Bounds on the lowest ²Σ⁺ and ⁴Π levels of BLi⁵⁺ at R = 0.25 bohr

Three electrons move in the continuum around fixed nuclei: B and Li are a distance R apart, where R = 0.25. In atomic units Ĥ = h₁ + h₂ + h₃ + 1/r₁₂ + 1/r₁₃ + 1/r₂₃, with h = −∇²/2 − 5/r_B − 3/r_Li. Energies omit the nuclear repulsion, 15/0.25 = 60. The point group is C∞v, of whose rotations about the z axis only multiples of 45° are used to sort the states. In each of the sectors ²Σ⁺ (totally symmetric) and ⁴Π (transforming like x), the levels are E₀ ≤ E₁ ≤ …, with each multiplet counted once. Enclose E₀.

Bounds are rounded outwards (lower ones and ρ down, upper ones up). Percentage gaps come from the printed numbers.

The simplest bound unites the centres. With the hydrogen-like g_A = −∇²/2 − 8/r_A, h = (5/8)g_B + (3/8)g_Li, so dropping the repulsion and filling each g's shells gives at least −72 for doublets (1s² 2s) and −48 for quartets (1s 2s 2p). The states of h below −1.7 are counted by the eigenvalues above 1 of its Birman–Schwinger kernel. Expanding that in 1300 Sturmians, with a bound on the rest, shows that eigenvalue number 31 is at most 0.889, so there are only 30: 10×σ + 6×π + 3×δ + φ. Gaussian orbitals |i⟩ approximate those, and 5×σ + 3×π + δ more allow for correlation. Bounds on their residuals prove h ≥ Σ eᵢ|i⟩⟨i| − 1.7(1 − P), where P projects on all 43. These are the main ones used below, with their radius about the centre of charge, their mean inverse distance from each kind of centre (which shows where they sit) and their e:

orbital | √⟨r²⟩ | ⟨1/r_B⟩ | ⟨1/r_Li⟩ | e
1σ | 0.285 | 5.51 | 4.35 | −23.812
2σ | 0.613 | 2.36 | 2.56 | −8.938
1π | 0.723 | 1.84 | 1.79 | −7.612
3σ | 0.941 | 1.64 | 1.47 | −6.853
4σ | 1.6 | 0.98 | 1.03 | −3.805
5σ | 1.4 | 0.91 | 0.92 | −3.601
2π | 1.4 | 0.90 | 0.90 | −3.576
1δ | 1.4 | 0.87 | 0.87 | −3.516
3π | 1.7 | 0.84 | 0.83 | −3.441
1φ | 2.4 | 0.50 | 0.50 | −1.993

Without repulsion a configuration has its bare energy, the sum of its e. Bazley's projection restores part of the repulsion: by Cauchy–Schwarz, 1/r₁₂ is at least the operator that is (Q r₁₂ Q)⁻¹ on a set Q of orbital pairs and 0 elsewhere. One use of it is to split Ĥ into pairs, as half the sum of hᵢ + hⱼ + 2/rᵢⱼ. Each term is then above −29.392 (³Σ⁺) as a triplet and −41.060 (¹Σ⁺) as a singlet. That gives (3/4)(−29.392 − 41.060) ≥ −52.839 for doublets, which have on average 3/2 pairs of each kind, and (3/2)(−29.392) ≥ −44.088 for quartets, whose three pairs are all triplets. With the three projected repulsions kept together, a state with an electron outside P is only known to lie above the other two electrons' bound plus that electron's −1.7. That is a ceiling on the bounds, at −44.264 − 1.7 = −45.964 for doublets and −31.018 − 1.7 = −32.718 for quartets. With all pairs in Q, the sectors with the lowest bounds are:

sector | lowest configuration | bare | configurations | E₀ ≥
²Σ⁺ | (1σ)² 2σ | −23.812 − 23.812 − 8.938 = −56.562 | 2990 | −49.672
²Π | (1σ)² 1π | −23.812 − 23.812 − 7.612 = −55.236 | 4382 | −48.828
²Δ | (1σ)² 1δ | −23.812 − 23.812 − 3.516 = −51.140 | 3284 | −46.267
²Φ | (1σ)² 1φ | −23.812 − 23.812 − 1.993 = −49.617 | 2238 | ceiling
⁴Π | 1σ 2σ 1π | −23.812 − 8.938 − 7.612 = −40.362 | 2070 | −35.913
⁴Σ⁺ | 1σ 2σ 3σ | −23.812 − 8.938 − 6.853 = −39.603 | 1265 | −35.700
⁴Σ⁻ | 1σ (1π)² | −23.812 − 7.612 − 7.612 = −39.036 | 1020 | −34.871
⁴Δ | 1σ 2σ 1δ | −23.812 − 8.938 − 3.516 = −36.266 | 1523 | −33.066
⁴Φ | 1σ 1π 1δ | −23.812 − 7.612 − 3.516 = −34.940 | 1030 | ceiling

The next bare energies in ²Σ⁺ are (1σ)² 3σ at −54.477, (1σ)² 4σ at −51.429 and (1σ)² 5σ at −51.225. The next bare energies in ⁴Π are 1σ 1π 3σ at −38.277, 1σ 2σ 2π at −36.326 and 1σ 2σ 3π at −36.191. With Q limited to pairs of the lowest orbitals (26 s in all), the ceiling and the first two levels' bounds are:

orbitals | ²Σ⁺ ceiling | E₀ ≥ | E₁ ≥ | ⁴Π ceiling | E₀ ≥ | E₁ ≥
2 | −46.540 | −51.694 | −50.633 | −33.125 | −38.854 | −38.279
4 | −46.526 | −51.680 | −50.619 | −32.941 | −36.929 | −36.374
5 | −46.454 | −50.523 | −49.387 | −32.920 | −36.342 | −34.999
7 | −46.446 | −50.440 | −49.375 | −32.877 | −36.295 | −34.995
13 | −46.440 | −50.429 | −49.364 | −32.875 | −36.234 | −34.935
18 | −46.419 | −50.380 | −49.291 | −32.858 | −36.211 | −34.894
30 | −46.409 | −50.368 | −49.266 | −32.857 | −36.195 | −34.868
36 | −46.311 | −50.181 | −49.093 | −32.800 | −36.080 | −34.753
43 | −45.964 | −49.672 | −48.665 | −32.718 | −35.913 | −34.650

For a normalized ψ of K symmetrized correlated Gaussians, λ = ⟨Ĥ⟩ is an upper bound and r = (Ĥ − λ)ψ is the residual. If λ < ρ ≤ E₁, then (Ĥ − E₀)(Ĥ − ρ) ≥ 0, which gives Temple's E₀ ≥ λ − ‖r‖²/(ρ − λ). Even with half its kinetic energy, h is certified to stay above −39. So with T the electrons' kinetic energy and any s > 0, Ĥ + c ≥ (T + s)/2 for c = 117 + s/2. Dividing the product by Ĥ + c discounts the residual's short wavelengths, and gives the weighted bound E₀ ≥ λ − μ(ρ + c)/(ρ − λ) for a certified μ ≥ 2⟨r|(T + s)⁻¹|r⟩. Both norms are rounded up far enough to cover the rounding of λ.

²Σ⁺ has ρ = −48.67, s = 20 and c = 127:

K | λ | ‖r‖² | μ | Temple's bound | weighted bound | seconds
4 | −48.193 | 295 | 0.553 | no bound | no bound | 0.1
8 | −48.799 | 328 | 0.914 | −2591.5 | −603.789 | 0.3
16 | −49.178 | 234 | 0.397 | −509.9 | −110.393 | 0.7
32 | −49.333 | 146 | 0.137 | −269.6 | −65.519 | 1.8
64 | −49.382 | 78.9 | 0.0312 | −160.2 | −52.815 | 5.9
128 | −49.393 | 39.9 | 0.00742 | −104.6 | −50.197 | 21
256 | −49.395 | 19.2 | 0.00153 | −75.9 | −49.561 | 77

In the last row ρ − λ = 0.725, so the weighted bound subtracts 0.00153·78.33/0.725 ≤ 0.166.

⁴Π has ρ = −34.65, s = 50 and c = 142 (its Gaussians also reach ⁴Φ, which Bazley's bound puts above −32.718):

K | λ | ‖r‖² | μ | Temple's bound | weighted bound | seconds
4 | −34.285 | 242 | 0.658 | no bound | no bound | 0.1
8 | −35.264 | 202 | 0.698 | −364.3 | −157.301 | 0.4
16 | −35.662 | 159 | 0.311 | −192.8 | −68.652 | 1.1
32 | −35.809 | 98.8 | 0.0897 | −121.1 | −44.118 | 3.1
64 | −35.849 | 50.7 | 0.0215 | −78.2 | −37.774 | 11
128 | −35.858 | 26.2 | 0.00529 | −57.6 | −36.329 | 38
256 | −35.860 | 13.9 | 0.00134 | −47.4 | −35.979 | 140

In the last row ρ − λ = 1.210, so the weighted bound subtracts 0.00134·107.35/1.210 ≤ 0.119.

Here are the lower bounds together. In brackets is each one's gap to the best upper bound, relative to the ionization energy (the ion's ground energy, from a separate trial function, less this level's upper bound: −44.055 + 49.395 = 5.340 for ²Σ⁺) and the mean electron repulsion (4.221 for ⁴Π).

method | ²Σ⁺ | ⁴Π
united centres | −72 (423%) | −48 (288%)
bare | −56.562 (134%) | −40.362 (107%)
pairs | −52.839 (64%) | −44.088 (195%)
Bazley, 43 orbitals | −49.672 (5.2%) | −35.913 (1.3%)
Temple | −75.9 (496%) | −47.4 (273%)
weighted | −49.561 (3.1%) | −35.979 (2.8%)
E₀ ∈ | [−49.561, −49.395] | [−35.913, −35.860]

⁴Π − ²Σ⁺ is in [13.482, 13.701], and the first row whose bound on ⁴Π proves that order is "united centres". Adding 60 for the centres puts ²Σ⁺ above 10.439, at least 36.911 above separated ground-state B³⁺ + Li²⁺ (at most −(5 − 5/16)² − 9/2 ≤ −26.472, by a screened 1s² trial function). The lowest doublet is ²Σ⁺, as the same methods give ²Π ≥ −48.828, ²Δ ≥ −46.267 and at least −45.964 in every other sector. The lowest quartet is ⁴Π, as the same methods give ⁴Σ⁺ ≥ −35.700, ⁴Σ⁻ ≥ −34.871, ⁴Δ ≥ −33.066 and at least −32.718 in every other sector. The last trial functions have these means, which are not bounds (Σ runs over the electrons or their pairs, and equivalent centres are averaged):

state | kinetic energy | r₁₂ | Σ1/rᵢⱼ | Σ1/r_B | Σ1/r_Li
²Σ⁺ | 37.732 | 0.643 | 6.690 | 12.462 | 10.502
⁴Π | 30.011 | 0.872 | 4.221 | 9.142 | 8.127